Where are the electrons of Ac⁵⁺?

The actinium ion Ac⁵⁺ has 84 electrons and a fixed nucleus, with H = Σᵢ(−½∇ᵢ² − 89/rᵢ) + W (continuum, nonrelativistic, atomic units), where W sums 1/rᵢⱼ over 3486 pairs. Let n count the electrons within R of the nucleus. Bound ⟨n⟩ in an exact ground state, of energy E, for R = 0.023, 0.077, 0.21, 0.59 and 2.4 bohr.

Bounds are rounded outwards (lower ones down, upper ones up). The gap and percentages come from the printed numbers.

The Hartree–Fock determinant [Xe] 4f¹⁴ 5d¹⁰ 6s² 6p⁴ ³P gives E ≤ −23717. So for any number t, a lower bound L on H + tn gives, in the ground state, t⟨n⟩ ≥ L − E ≥ L + 23717. Smearing the 84 electrons to Gaussians of width s lowers their repulsion, and their difference from a screening charge (charges q shaped like exp(−r²/a²)) has a positive Coulomb energy. Dropping that square gives Onsager's inequality W ≥ Σᵢu(rᵢ) − D, with u(r) = maxₛ[Σq erf(r/√(a² + s²))/r − 1/(√(2π)s)] and D = ΣΣqq′/√(π(a² + a′²)). That leaves independent electrons, whose lowest levels we add up. At t = 0, (q, a) = (3.8, 0.024), (15.4, 0.088), (37, 0.28), (26.5, 0.83) gives D ≤ 9033.95 (the unrounded sum of self-energies near 240, 1075, 1951, 338 and cross terms near 724, 565, 137, 2191, 552, 1263). At a few radii, with one term for each Gaussian and the smeared electron's self-energy last, adding the terms as rounded:

r | best s | u(r) | screened charge 89 − ru
0.01 | 0.012 | 153 + 195 + 149 + 36 − 33 = 500 | 84.0
0.03 | 0.017 | 108 + 187 + 148 + 36 − 23 = 456 | 75.3
0.1 | 0.036 | 38.0 + 132.9 + 141.9 + 35.8 − 11.1 = 337.5 | 55.3
0.3 | 0.085 | 12.7 + 51.3 + 105.2 + 34.4 − 4.7 = 198.9 | 29.3
1 | 0.31 | 3.80 + 15.40 + 36.97 + 23.57 − 1.29 = 78.45 | 10.6
3 | 1.2 | 1.27 + 5.13 + 12.33 + 8.80 − 0.33 = 27.20 | 7.4

Lower bounds on the filled levels of −½∇² − 89/r + u are 1s² −3476.33, 2s² −604.88, 2p⁶ −586.20, 3s² −154.09, 3p⁶ −144.66, 3d¹⁰ −126.59, 4s² −40.33, 4p⁶ −35.96, 4d¹⁰ −27.71, 4f¹⁴ −16.35, 5s² −10.70, 5p⁶ −9.01, 5d¹⁰ −6.04, 6s² −3.59, 6p⁴ −3.08, so E ≥ −15079.44 − 9033.95 ≥ −24114. That gap, 397 or 1.7% of the upper bound's size, gets divided by t, so t can't be small, while a large t distorts the atom.

The term tn is a barrier of radius R for t > 0, which bounds the count from below, and a well for t < 0, which bounds it from above. The screening is refitted each time. The table has the best t tried from a round series, and, if that gives information, a smaller and a larger one.

R | t | L | count
0.023 | 1000 | −22183 | ≥ 1.5
0.023 | 2000 | −20506 | ≥ 1.6
0.023 | 5000 | −17496 | ≥ 1.2
0.023 | −700 | −25626 | ≤ 2.8
0.023 | −1500 | −27552 | ≤ 2.6
0.023 | −3000 | −31966 | ≤ 2.8
0.077 | 150 | −22669 | ≥ 6.9
0.077 | 300 | −21357 | ≥ 7.8
0.077 | 700 | −18668 | ≥ 7.2
0.077 | −150 | −25702 | ≤ 13.3
0.077 | −300 | −27459 | ≤ 12.5
0.077 | −700 | −33115 | ≤ 13.5
0.21 | 70 | −22201 | ≥ 21.6
0.21 | 150 | −20307 | ≥ 22.7
0.21 | 300 | −17990 | ≥ 19.0
0.21 | −50 | −25628 | ≤ 38.3
0.21 | −100 | −27321 | ≤ 36.1
0.21 | −200 | −31252 | ≤ 37.7
0.59 | 20 | −22949 | ≥ 38.4
0.59 | 50 | −21479 | ≥ 44.7
0.59 | 100 | −19757 | ≥ 39.6
0.59 | −20 | −25364 | ≤ 82.4
0.59 | −50 | −27487 | ≤ 75.4
0.59 | −100 | −31497 | ≤ 77.8
2.4 | 20 | −22657 | ≥ 53.0
2.4 | 50 | −20913 | ≥ 56.0
2.4 | 100 | −18722 | ≥ 49.9
2.4 | −700 | −82911 | ≤ 84.6 (no information)

For the barrier of height 300 and radius 0.077, (q, a) = (3.3, 0.023), (14.3, 0.098), (35.9, 0.27), (29.8, 0.82) gives D ≤ 8512.54 and, per electron, the lower bounds 1s² −3216.45, 2s² −464.04, 2p⁶ −406.24, 3s² −130.91, 3p⁶ −120.44, 3d¹⁰ −115.95, 4s² −35.34, 4p⁶ −31.27, 4d¹⁰ −25.13, 4f¹⁴ −18.57, 5s² −9.17, 5p⁶ −7.63, 5d¹⁰ −5.17, 6s² −3.02, 5f⁴ −2.62, so H + tn ≥ −12844.30 − 8512.54 ≥ −21357. Hence ⟨n⟩ ≥ (−21357 + 23717)/300 ≥ 7.8.

For the well of depth 300 and radius 0.077, (q, a) = (3.3, 0.022), (16.3, 0.074), (34.7, 0.26), (28.3, 0.76) gives D ≤ 9739.90 and, per electron, the lower bounds 1s² −3733.50, 2p⁶ −801.38, 2s² −785.35, 3s² −167.50, 3d¹⁰ −159.42, 3p⁶ −156.59, 4s² −42.34, 4p⁶ −37.74, 4d¹⁰ −34.03, 4f¹⁴ −13.38, 5s² −10.80, 5p⁶ −9.06, 5d¹⁰ −6.91, 6s² −3.63, 6p⁴ −3.11, so H + tn ≥ −17718.22 − 9739.90 ≥ −27459. Hence ⟨n⟩ ≤ (−27459 + 23717)/(−300) ≤ 12.5. Keeping the screening of t = 0 would give only 12.7.

Taking the best rows, and that the count lies between 0 and 84:

R | subshells with ⟨r⟩ < R | determinant's count | certified count | enclosed charge 89 − ⟨n⟩
0.023 | 1s | 2.0 | 1.6 to 2.6 | 86.4 to 87.4
0.077 | 1s 2s 2p | 10.0 | 7.8 to 12.5 | 76.5 to 81.2
0.21 | 1s 2s 2p 3s 3p 3d | 28.5 | 22.7 to 36.1 | 52.9 to 66.3
0.59 | 1s 2s 2p 3s 3p 3d 4s 4p 4d 4f | 59.9 | 44.7 to 75.4 | 13.6 to 44.3
2.4 | 1s 2s 2p 3s 3p 3d 4s 4p 4d 4f 5s 5p 5d 6s 6p | 83.0 | 56.0 to 84.0 | 5.0 to 33.0

The intervals span 50%, 47%, 47%, 51% and 34% of the determinant's counts. On average at most 28.0 electrons lie beyond 2.4 bohr.